Temple's bound for H₅⁴⁺ as a piece of the square lattice

Nuclei 1–5, each of charge 1, are fixed in the xy plane at (0,0), (0,1), (1,1), (2,1) and (3,1), in units of 4. An electron in ℝ³, at distances r₁, …, r₅ from them, has H = −½Δ − 1/r₁ − … − 1/r₅ in atomic units. We enclose its ground energy E from a trial function's mean ⟨H⟩ and variance σ².

Bounds are rounded outwards (lower ones down, upper ones up), and gaps come from the printed numbers. Each basis's ⟨H⟩ and Eckart's numerator are rounded up, and ρ and Eckart's denominator down.

The point group is Cs, and no two sites are equivalent. The distances, which the sums use unrounded, are
site | to 1 | to 2 | to 3 | to 4 | to 5 | others' charge/distance, summed | ⟨H⟩ in its 1s orbital
1 | 0 | 4 | 5.66 | 8.94 | 12.6 | 0.618 | −1.12
2 | 4 | 0 | 4 | 8 | 12 | 0.708 | −1.21
3 | 5.66 | 4 | 0 | 4 | 8 | 0.802 | −1.30
4 | 8.94 | 8 | 4 | 0 | 4 | 0.737 | −1.24
5 | 12.6 | 12 | 8 | 4 | 0 | 0.537 | −1.04

The ground state has no node, so the group leaves it unchanged, and all trial functions below are invariant too. If ρ is at most the next level of that symmetry, then ⟨(H−E)(H−ρ)⟩ ≥ 0, so E ≥ ⟨H⟩ − σ²/(ρ − ⟨H⟩) once ⟨H⟩ < ρ. Birman–Schwinger with N Sturmian shells on each of the 5 sites and a bounded tail certifies these floors under the first three such levels:
N | lowest | second | third | time
2 | −2.73 | −2.73 | −2.73 | 70 ms
4 | −1.67 | −1.66 | −1.65 | 80 ms
6 | −1.44 | −1.40 | −1.36 | 0.2 s
8 | −1.37 | −1.31 | −1.27 | 0.7 s
11 | −1.342 | −1.263 | −1.218 | 4.1 s
So take ρ = −1.27.

As a first trial function u, add up
2e^(−0.8r₁²);
e^(−0.1r₂²) + 7e^(−0.8r₂²);
6e^(−0.1r₃²) + 20e^(−0.8r₃²);
e^(−0.1r₄²) + 8e^(−0.8r₄²);
e^(−0.8r₅²).
With T = −½Δ and V = T − H, normalized u has ⟨T⟩ = 0.3862, ⟨V⟩ = 1.6706, ‖Tu‖² = 0.560, 2⟨Tu,Vu⟩ = 2.072 and ⟨V²⟩ = 3.467. So ⟨H⟩ is in [−1.2844, −1.2843] and σ² = ‖Hu‖² − ⟨H⟩² ≈ 0.560 − 2.072 + 3.467 − 1.649, from unrounded integrals, is at most 0.306, which gives E ≥ −1.2844 − 0.306/0.0143 ≥ −22.7.

Now give each site Gaussians with exponents 0.02×2.5ʲ, j = 0–31 for s, 1–10 for p, 1–6 for d and 2–4 for f, and keep their combinations of that symmetry; the interval integrals take 20 s. Temple uses the Ritz vector, and Lehmann's bound is Temple's maximized over the basis, which grows in j or in angular momentum, whichever gives the smaller σ². The split is the percentage of σ² within 0.12 of a site, from 0.12 to 1.2, and beyond 1.2 (uncertified).
basis | size | ⟨H⟩ | σ² ≤ | split | Temple | Lehmann | its gap/(−E)
s, j≤3 | 20 | −1.272 | 0.237 | 36/54/10 | −119.78 | −93.23 | 6927%
s, j≤6 | 35 | −1.321 | 0.188 | 84/14/2 | −5.01 | −4.54 | 242%
s, j≤10 | 55 | −1.322 | 0.0418 | 89/3/8 | −2.13 | −2.07 | 56%
s, j≤15 | 80 | −1.322 | 0.00819 | 48/9/43 | −1.48 | −1.47 | 11%
s, j≤20 | 105 | −1.3227 | 0.00473 | 10/16/74 | −1.413 | −1.400 | 5.8%
sp, j≤20 | 205 | −1.3266 | 0.00219 | 23/15/62 | −1.366 | −1.358 | 2.4%
spd, j≤20 | 295 | −1.32756 | 0.000460 | 86/3/11 | −1.3356 | −1.3351 | 0.57%
spd, j≤25 | 320 | −1.32756 | 0.000107 | 42/11/47 | −1.3295 | −1.3291 | 0.12%
spdf, j≤25 | 380 | −1.327578 | 6.39×10⁻⁵ | 67/9/24 | −1.32869 | −1.32852 | 0.071%
spdf, j≤31 | 410 | −1.327578 | 2.79×10⁻⁵ | 23/21/56 | −1.32807 | −1.32789 | 0.024%
In the last row Temple's bound is 2.79×10⁻⁵/0.0576 ≈ 0.00048 under ⟨H⟩, and beats the Sturmian floor −1.342.

Raising the top exponent from 191 to 18626 divides σ² by 5.1 and lifts Temple's bound by 0.65, while the unrounded ⟨H⟩ moves by 8×10⁻⁶. A missing cusp costs variance in proportion to (charge × ψ)² at the site. The best ψ has |ψ| = 0.051 at {1}, |ψ| = 0.18 at {2}, |ψ| = 0.48 at {3}, |ψ| = 0.18 at {4} and |ψ| = 0.016 at {5}, which, counting every site, predicts shares of 1%, 11%, 77%, 11% and <1%; within 0.12 of the sites, the row s, j≤10 has 1%, 9%, 78%, 12% and <1%.

Leaving out some of the 410 functions moves the two unrounded bounds as follows:
left out | ⟨H⟩ rises by | Lehmann falls by
j>10 | 7.3×10⁻⁶ | 0.58
exponents up to 0.05 | 5.5×10⁻⁶ | 0.00012
p | 0.00074 | 0.016
d | 0.00072 | 0.018
f | 1.6×10⁻⁵ | 0.00056
those on {1} | 0.00068 | 0.0031
those on {2} | 0.0062 | 0.015
those on {3} | 0.056 | 44
those on {4} | 0.0057 | 0.010
those on {5} | 7.0×10⁻⁵ | 0.00061

The second level's floor from N = 6, −1.40, is under E itself and can't serve as ρ. With ρ = −1.31 from N = 8, Temple's last gap would be 0.0016 in place of 0.00048. Lehmann's method with two levels under ρ = −1.22 gives E ≥ −1.32775. Its floor for the second level of this symmetry, with the second Ritz value, puts that level in [−1.24091, −1.24026], which is [0.08666, 0.08749] above E. By Eckart's inequality, at most (⟨H⟩ − E)/(ρ − E) ≤ 0.00018/0.0577 ≤ 0.0032 of the last Ritz vector's squared norm lies outside the true state. Altogether −1.32775 ≤ E ≤ −1.327578.